C–H stretches of methanesulfonyl fluoride with 2 quanta

In methanesulfonyl fluoride (SMILES CS(=O)(=O)F), take 3 C–H bonds that share their C atom, and no other motion. With Δrᵢ a bond's extension and Morse parameters a = 1.91 Å⁻¹, let xᵢ = aᵢΔrᵢ ∈ ℝ, pᵢ = −i∂/∂xᵢ and yᵢ = 1 − exp(−xᵢ). Masses, angles and B3LYP/def2-SVP force constants, rounded, give in cm⁻¹

H = 66.1(p₁² + p₂² + p₃²) − 3.81p₁p₂ − 3.64(p₁p₃ + p₂p₃) + 38000(y₁² + y₂²) + 37700y₃² − 40y₁y₂ + 10(y₁y₃ + y₂y₃).

With eigenvalues E₀ ≤ E₁ ≤ … counted by multiplicity, enclose the cluster E₄ to E₉, in which the bonds share 2 quanta. All claims are about this model, not about experiment.

Bounds, including derived ones and the highest Ritz value, are rounded outwards (lower ones down, upper ones up), and the fraction paid for each cross term is rounded up. Percentages come from the printed numbers.

Uncoupled, the Morse levels are 3169.732(v + ½) − 66.1(v + ½)² for bonds 1, 2 and 3157.195(v + ½) − 66.1(v + ½)² for bond 3. In products of those states the cluster's diagonal energies are 10641.6 for |200⟩, |020⟩; 10773.7 for |110⟩; 10761.3 for |101⟩, |011⟩; 10616.6 for |002⟩. Moving one quantum gives elements such as ⟨200|H|110⟩ = −59.6, ⟨200|H|101⟩ = −55.5, ⟨110|H|101⟩ = −40.6 and ⟨101|H|011⟩ = −43.6; for harmonic bonds 1 and 2 with a single quantum it would be −1.905·23.98 − 20/23.98 = −46.5, where 23.98 is √(38000/66.1). The eigenvalues of this block are the usual local-mode estimate, and are not bounds.

To count levels, pay for each cross term out of its two squares (2|ab| ≤ a² + b²). That leaves (0.943, 0.943, 0.944) of the pᵢ² terms and 0.998 of the yᵢ² terms, so H is at least a sum of Morse oscillators with levels 3074.990(v + ½) − 62.3323(v + ½)² for bonds 1, 2 and 3064.451(v + ½) − 62.3984(v + ½)² for bond 3. It gives E₄ ≥ 10314.9, which is 220 too low. But it has just 10 states with at most 2 quanta, and the lowest of the others, |003⟩, proves E₁₀ ≥ 13005.

That is 2177 above the highest Ritz value in those 10 products, 10828.10, so Temple's inequality, with that Ritz vector's variance, gives E₉ ≥ 10823.73. For the other levels it would divide by spacings inside the cluster. Lehmann's method needs only the outer gap: if (H − λ)(H − 13005) is negative on a j-dimensional space, then E_(10−j) > λ. The table gives the distance between Lehmann's and Ritz's bounds before rounding (but with their floating-point margins), for three levels and for the widest in the cluster, which is also given relative to the cluster's spread of 291.

quanta in the basis | functions | E₀ | E₄ | E₉ | widest | widest/spread | time
≤ 2 | 10 | 0.057 | 8.6 | 4.4 | 8.6 | 3.0% | 50 ms
≤ 4 | 35 | 0.00044 | 1.2 | 0.51 | 1.2 | 0.41% | 70 ms
≤ 6 | 84 | 7.1×10⁻⁶ | 0.012 | 0.0077 | 0.012 | 0.0041% | 200 ms
≤ 8 | 165 | 4.5×10⁻⁷ | 0.00030 | 0.00018 | 0.00030 | 0.00010% | 400 ms

The best enclosures are 4697.83561 ≤ E₀ ≤ 4697.83562 and the following. The last column is the Ritz state's weight on products with all quanta in one bond, uncertified.

level | enclosure | block's eigenvalue | which is | weight
E₄ | [10535.0324, 10535.0328] | 10538.28 | too high | 0.62
E₅ | [10607.8403, 10607.8407] | 10610.24 | too high | 0.91
E₆ | [10623.6872, 10623.6876] | 10626.11 | too high | 0.91
E₇ | [10769.4428, 10769.4431] | 10771.10 | too high | 0.38
E₈ | [10820.5566, 10820.5568] | 10822.14 | too high | 0.09
E₉ | [10826.4641, 10826.4643] | 10828.08 | too high | 0.09

The same calculation encloses the lower clusters. The lowest 3 levels of a cluster span [132.18, 132.19] with 1 quantum and [88.654, 88.656] with 2. So for these C–H bonds the span provably shrinks from 1 to 2 quanta.

Gaps and ratios use the printed bounds unless stated. Intermediate decimals and uncertified values are each rounded from full precision.